Gap of an XYZ ferromagnet at its factorizing field on the stack of honeycomb layers

Spins ½ sit on the stack of honeycomb layers (each site has 3 in-plane bonds and 2 interlayer bonds). H sums a term h over the bonds: P + (2/3)Q on in-plane bonds and 2P + (4/3)Q on interlayer bonds, where P projects on |↑↑⟩ − 3|↓↓⟩ and Q on the singlet. Bound the least nonzero level Δ in the limit of large tori.

All bounds are rounded outwards (lower ones down, upper ones up). The percentage width comes from the printed bounds.

In Pauli matrices, h = 5/12 − (19/60)XX′ − (1/60)YY′ + (1/12)ZZ′ − (1/5)(Z + Z′) on in-plane bonds and h = 5/6 − (19/30)XX′ − (1/30)YY′ + (1/6)ZZ′ − (2/5)(Z + Z′) on interlayer bonds. The two uniform products of |↑⟩ ± (√3/3)|↓⟩ have zero energy, and overlap by 1/2 per site.

Upper bounds. Call one ground state's spin 0 and the orthogonal spin 1. Then h on in-plane bonds gives 01 the energy 19/30 and 11 the energy 2/5, with amplitude −1/30 for 01 ↔ 10 and −√3/5 for 01 ↔ 11; h on interlayer bonds gives 01 the energy 19/15 and 11 the energy 4/5, with amplitude −1/15 for 01 ↔ 10 and −2√3/5 for 01 ↔ 11. Waves of a few flips become orthogonal to both ground states on large tori. One flip spread evenly over all sites costs 3 × 3/5 + 2 × 6/5 = 21/5. The normalized uniform waves of one flip, two on in-plane bonds and two on interlayer bonds have the matrix [[21/5,−3√2/5,−4√3/5], [−3√2/5,8,0], [−4√3/5,0,107/15]], whose lowest level gives Δ ≤ 3.51. Bloch waves of all configurations within 1, 2, 3 moves of one flip (7, 41, 281 per cell, 0.1 s) give 3.51, 3.41, 3.39, and 77.6% of the best one's weight is on single flips. Allowing up to 4 moves gains nothing in the first 3 digits.

Lower bounds come from H² ≥ γH. In H², products of disjoint bonds are ≥ 0, and adjacent ones obey {h,h′} ≥ −c(h + h′), with c set by the worse parity sector of three spins:
in-plane then in-plane, on ↑↑↑, ↓↓↑, ↓↑↓, ↑↓↓: h + h′ = [[6,−9,0,−9], [−9,37,−10,0], [0,−10,20,−10], [−9,0,−10,37]]/30, {h,h′} = [[18,−117,180,−117], [−117,540,−370,181], [180,−370,200,−370], [−117,181,−370,540]]/900, c = 0.3433 ≤ 0.344
in-plane then interlayer, on ↑↑↑, ↓↓↑, ↓↑↓, ↑↓↓: h + h′ = [[9,−9,0,−18], [−9,47,−20,0], [0,−20,30,−10], [−18,0,−10,64]]/30, {h,h′} = [[18,−117,180,−117], [−117,540,−370,181], [180,−370,200,−370], [−117,181,−370,540]]/450, c = 0.4859 ≤ 0.486
interlayer then interlayer, on ↑↑↑, ↓↓↑, ↓↑↓, ↑↓↓: h + h′ = [[6,−9,0,−9], [−9,37,−10,0], [0,−10,20,−10], [−9,0,−10,37]]/15, {h,h′} = [[18,−117,180,−117], [−117,540,−370,181], [180,−370,200,−370], [−117,181,−370,540]]/225, c = 0.6867 ≤ 0.687
Also (2/3)h ≤ h² ≤ h on in-plane bonds and (4/3)h ≤ h² ≤ 2h on interlayer bonds. So the weakest bonds, the interlayer ones, are left with γ = 4/3 − 6 × 0.486 − 2 × 0.687 ≈ −3.0, which proves nothing.

Knabe's argument squares the star of bonds at each site, which counts each adjacent pair once and each h² twice. The star of 5 has gap ≥ 0.553. Then the weakest bonds, the interlayer ones, are left with γ = 0.553 + 0.553 − 2 ≈ −0.89, which proves nothing.
The squares of bonds have gap (65 − 9√17)/30 ≥ 0.929. Square each instead, correct the count of h², and pay c for the adjacent pairs left over. Then the weakest bonds, the interlayer ones, are left with γ = 3 × 0.929 − 4 − 2 × 0.687 ≈ −2.6, which proves nothing.

A semidefinite program instead splits H² − γH, sharing out its nearby products and each P and Q among clusters so that every cluster's operator is ≥ 0:
clusters added | shapes so far | unknown weights | Δ ≥ | seconds
three connected sites | 3 | 8 | fails (≈ −2.5) | 0.02
a site with its neighbours and all their mutual bonds | 4 | 15 | 0.155 | 0.05
loops of 4 and 6 sites | 6 | 27 | 0.654 | 0.08
all connected sets of 4 | 16 | 90 | 0.654 | 0.2
all connected sets of 5 | 46 | 449 | 0.816 | 1
two loops with a common bond, up to 7 sites | 48 | 477 | 1.30 | 1
Without the products of disjoint bonds, the last row would give 0.155.

So 1.30 ≤ Δ ≤ 3.39, a width of 62% of the upper bound.